Quantum Max Cut on a graph with 8 vertices and 13 edges

On 8 qubits, hᵢⱼ = (1 − SWAPᵢⱼ)/2 projects on a singlet. Bound the top eigenvalue λ of Σ hᵢⱼ over the 13 edges 1–2, 1–6, 2–3, 2–4, 3–4, 3–7, 4–5, 4–7, 5–6, 5–8, 6–7, 6–8, 7–8.

Bounds are rounded outwards (lower ones down, upper ones up). Percentages come from the printed bounds, and the share of λ that the matching achieves is rounded down.

Any state's score bounds λ from below. A maximum cut, {1,3,4,6,8} | {2,5,7}, misses 1–6, 3–4, 6–8, and scores 10/2 as a product state. Singlets on the matching 1–6, 2–4, 3–7, 5–8 leave 1/4 on the other edges, and score 4 + 9/4 = 6.25.

From above, a star of d edges has Σh ≤ (d+1)/2, so the positive parts of 2⟨h⟩ − 1 form a fractional matching. Its dual, yᵢ + yⱼ ≥ 1 with y = 1/2 on every vertex, gives λ ≤ (13 + 4)/2 = 8.5.

Squares of Hermitian operators are nonnegative, and expand by h² = h and {hᵢⱼ, hᵢₖ} = (hᵢⱼ + hᵢₖ − hⱼₖ)/2.
  (3 − 2(h₁₂ + h₁₆))² = 9 − 6(h₁₂ + h₁₆) − 2h₂₆, weight 28
  (6 − 3h₁₂ − 4h₂₃ − 2h₂₄)² = 36 − 18h₁₂ − 22h₂₃ − 13h₂₄ − 6h₁₃ − 3h₁₄ − 4h₃₄, weight 5
  (6 − 3(h₂₄ + h₄₅ + h₄₇) − 2h₃₄)² = 36 − 15(h₂₄ + h₄₅ + h₄₇) − 11h₃₄ − 3(h₂₃ + h₃₅ + h₃₇) − 4.5(h₂₅ + h₂₇ + h₅₇), weight 4
  (5 − 3(h₄₅ + h₅₈) − 2h₅₆)² = 25 − 13.5(h₄₅ + h₅₈) − 10h₅₆ − 3(h₄₆ + h₆₈) − 4.5h₄₈, weight 14
  (10 − 5(h₁₆ + h₆₈) − 3h₅₆ − 4h₆₇)² = 100 − 45(h₁₆ + h₆₈) − 30h₅₆ − 38h₆₇ − 7.5(h₁₅ + h₅₈) − 10(h₁₇ + h₇₈) − 12.5h₁₈ − 6h₅₇, weight 2
  (7 − 4h₃₇ − 3(h₄₇ + h₇₈) − 2h₆₇)² = 49 − 24h₃₇ − 19.5(h₄₇ + h₇₈) − 14h₆₇ − 6(h₃₄ + h₃₈) − 4h₃₆ − 3(h₄₆ + h₆₈) − 4.5h₄₈, weight 10
  (3 − 2(h₂₃ + h₂₄ + h₃₄))² = 9 − 6(h₂₃ + h₂₄ + h₃₄), weight 22
  (3 − 2(h₅₆ + h₅₈ + h₆₈))² = 9 − 6(h₅₆ + h₅₈ + h₆₈), weight 9
  (3 − 2(h₆₇ + h₆₈ + h₇₈))² = 9 − 6(h₆₇ + h₆₈ + h₇₈), weight 7
The weighted sum is ≥ 0, with constant 28×9 + 5×36 + 4×36 + 14×25 + 2×100 + 10×49 + 22×9 + 9×9 + 7×9 = 1958. Dropping non-edges, each coefficient of −h should reach 257:
  1–2: 28×6 + 5×18 = 258
  1–6: 28×6 + 2×45 = 258
  2–3: 5×22 + 4×3 + 22×6 = 254, short by 3
  2–4: 5×13 + 4×15 + 22×6 = 257
  3–4: 5×4 + 4×11 + 10×6 + 22×6 = 256, short by 1
  3–7: 4×3 + 10×24 = 252, short by 5
  4–5: 4×15 + 14×13.5 = 249, short by 8
  4–7: 4×15 + 10×19.5 = 255, short by 2
  5–6: 14×10 + 2×30 + 9×6 = 254, short by 3
  5–8: 14×13.5 + 2×7.5 + 9×6 = 258
  6–7: 2×38 + 10×14 + 7×6 = 258
  6–8: 14×3 + 2×45 + 10×3 + 9×6 + 7×6 = 258
  7–8: 2×10 + 10×19.5 + 7×6 = 257
Since h ≤ 1, λ ≤ (1958 + 22)/257 < 7.7043.

Diagonalization certifies 7.05329 ≤ λ ≤ 7.05330. Measured from the lower end, the stars are 21% off and these squares 9.2%. At level k of a hierarchy, a semidefinite program finds the best sum of squares of degree-k polynomials in Paulis or swaps:
  Pauli level 1 (28 moments): λ ≤ 9.3115, 32% off
  swap level 1 (238 moments): λ ≤ 7.1589, 1.5% off
  Pauli level 2 (238 moments): λ ≤ 7.0651, 0.17% off
  swap level 1 plus products of two edges (629 moments, 0.6 s): λ ≤ 7.05330, <0.001% off

Uncertified ⟨h⟩ at swap level 1 (in brackets, the top eigenstate): 0.56 (0.46) on 1–2, 0.81 (0.91) on 1–6, 0.75 (0.87) on 2–3, 0.48 (0.39) on 2–4, 0.23 (0.17) on 3–4, 0.58 (0.50) on 3–7, 0.74 (0.75) on 4–5, 0.56 (0.65) on 4–7, 0.43 (0.35) on 5–6, 0.64 (0.71) on 5–8, 0.37 (0.28) on 6–7, 0.35 (0.27) on 6–8, 0.68 (0.72) on 7–8. The relaxation puts 7.537 on the 21 pairs within {1…7}, where a total spin ≥ 1/2 allows (7 − 1)(7 + 3)/8 = 7.5. That constraint alone gives 7.1564, closing 2% of the gap.

Total spin 4 scores 0. For each lower total spin S, the top eigenvalue, and its bound from swap level 1 with ⟨hS²⟩ = S(S+1)⟨h⟩ imposed:
  S = 3, irrep [7,1], dimension 8 − 1 = 7: 3.013; bound 3.014
  S = 2, irrep [6,2], dimension 28 − 8 = 20: 5.153; bound 5.254
  S = 1, irrep [5,3], dimension 56 − 28 = 28: 6.570; bound 6.693
  S = 0, irrep [4,4], dimension 70 − 56 = 14: 7.053; bound 7.116
Only S = 0 has a bound reaching λ.

By the printed squares alone, the matching achieves 6.25/7.7043 ≥ 81.1% of λ.